The vertical singlet–triplet gap of 2-fluorophenol, by partitioning

2-Fluorophenol, C₆H₅FO, is the planar ring C(OH)–C(F)–CH–CH–CH–CH, numbered 1 to 6 in that order, with O7 on C1 and F8 on C2. The ring atoms lie on a circle in the yz plane, with z pointing from its centre to C1 and numbers increasing from +z towards +y, and outside bonds are radial (120° angles within substituents, O–H turned towards the next ring atom). It has C1–C2 = 1.40, C2–C3 = 1.39, C3–C4 = 1.40, C4–C5 = 1.40, C5–C6 = 1.40, C6–C1 = 1.40, C1–O7 = 1.35, C2–F8 = 1.35, O–H = 0.97 and C–H = 1.09 Å. Ĥ is the Coulomb Hamiltonian of 10 π electrons (48 more are frozen) in 8 orbitals: π₁² π₂² π₃² π₄² π₅² of Hartree–Fock (RHF) in cc-pVDZ, and the 3 virtual π combinations closest to the STO-3G space. Its rounded integrals define a finite-basis problem, not the continuum one. Energies are in mEh, with totals counted from E(RHF) = −404.436 Eh. The Fock levels are π₁ −701 (83% on F8), π₂ −591 (63% on O7), π₃ −486 (21% on C4), π₄ −346, π₅ −319 (30% on C4), π₆ 224 (27% on C3), π₇ 234 (34% on C1) and π₈ 453. Percentages are uncertified weights of orbitals on atoms and, below, of vectors in excitations i → a of the RHF determinant (only the largest are listed). The active orbitals are then relaxed to minimize the mean energy of the two states below (CASSCF), and keep their names.

Bound G = E(triplet) − E(singlet) between the lowest states of each spin in these orbitals (labels in Cs), from growing sets of perturbatively selected configurations. Bounds are rounded outwards. Widths are taken from the printed bounds; other table entries, intermediate steps and diagnostics use unrounded values.

As an exception, the bounds on G come from the printed bounds on the two energies. The Ritz bound U is rounded up.

Each set starts from the heaviest configuration in its spin's lowest state, as found by an untimed diagonalization. The kept configurations give a Ritz bound U, with residual r. Replacing Ĥ's block among the others by anything smaller gives a lower bound, as a small Schur complement. Two choices are a flat floor q, and a scaled diagonal U + κ(D − U), with D each configuration's mean energy. The best q and κ are found from that whole block, and proved by Cholesky factorizations. For small r, the scaled bound is usually about U − e₂/κ, where e₂ = Σr²/(D − U) is the second-order correction.

The singlet (1176 ¹A′ states) starts from RHF's occupations. Its largest second-order terms are 16.6 (π₄ π₅ → π₆ π₇), 10.7 (π₄² → π₆²) and 9.73 (π₅² → π₇²). With a residual norm of 224.89 and q = 111, the flat bound is 56.59 − √(54.41² + 224.89²) ≈ −174.8.
kept | ms | U | ‖r‖ | q | flat bound | e₂ | κ | scaled bound | state that limits κ
1 | 800 | 2.2 | 225 | 111 | −174.8 | 69.4 | 0.23 | −151.1 | 36% π₅ → π₆
6 | 830 | −33.3 | 185 | 112 | −175.6 | 32.4 | 0.28 | −129.8 | 34% π₅ → π₆
23 | 850 | −59.5 | 115 | 113 | −130.9 | 9.94 | 0.32 | −91.2 | 33% π₅ → π₆
81 | 830 | −68.7 | 63.4 | 120 | −99.3 | 2.49 | 0.34 | −77.2 | 33% π₅ → π₆
220 | 940 | −71.22 | 29.2 | 398 | −73.38 | 0.445 | 0.60 | −72.03 | 10% π₂ π₃ → π₆ π₇
530 | 1700 | −71.699 | 11.0 | 441 | −71.980 | 0.0508 | 0.67 | −71.781 | 7.5% π₂² π₄ π₅ → π₆² π₇²
With 220 kept, the scaled bound is 0.27 under the uncertified −71.756, and the flat one 1.6. Plain U − e₂ is no bound: with 1 kept it gives −67.2, above that −71.756.

The triplet (1512 ³A′ states) starts from π₅ → π₇. Left outside is a state that is 84% π₄ → π₆, too low for a useful κ. With a residual norm of 226.83 and q = 94, the flat bound is 136.20 − √(42.20² + 226.83²) ≈ −94.6.
kept | ms | U | ‖r‖ | q | flat bound | e₂ | κ | scaled bound | state that limits κ
1 | 840 | 178.5 | 227 | 94 | −94.6 | – | – | – | 84% π₄ → π₆
7 | 1700 | 136.5 | 206 | 168 | −54.5 | 56.0 | 0.13 | −23.5 | 44% π₄ → π₇
26 | 1500 | 99.0 | 152 | 197 | −27.3 | 22.8 | 0.23 | 16.4 | 33% π₃ → π₆
96 | 1400 | 78.1 | 90.7 | 250 | 9.8 | 5.98 | 0.38 | 56.4 | 34% π₃ → π₆
275 | 1500 | 72.3 | 45.7 | 268 | 30.0 | 1.23 | 0.43 | 68.8 | 25% π₃ → π₆
681 | 2900 | 70.88 | 15.0 | 438 | 70.10 | 0.104 | 0.65 | 70.69 | 14% π₂ π₃ π₅ → π₆ π₇²
With 275 kept, the scaled bound is 2.0 under the uncertified 70.752, and the flat one 41. Plain U − e₂ is no bound: with 7 kept it gives 80.5, above that 70.752. Ignoring the signs outside the kept 275, as Gershgorin's discs do, would cut κ from 0.43 to −0.63.

Row by row, with the better lower bound, G lies in [−96.8, 329.6], [9.8, 266.3], [75.9, 190.2], [125.1, 155.3], [140.02, 144.33] and [142.389, 142.661]. The last is [3.8746, 3.8821] eV, with a width of 0.19% of the uncertified |G| = 142.5 mEh. In this space the singlet is lower, as row 2 is the first to show.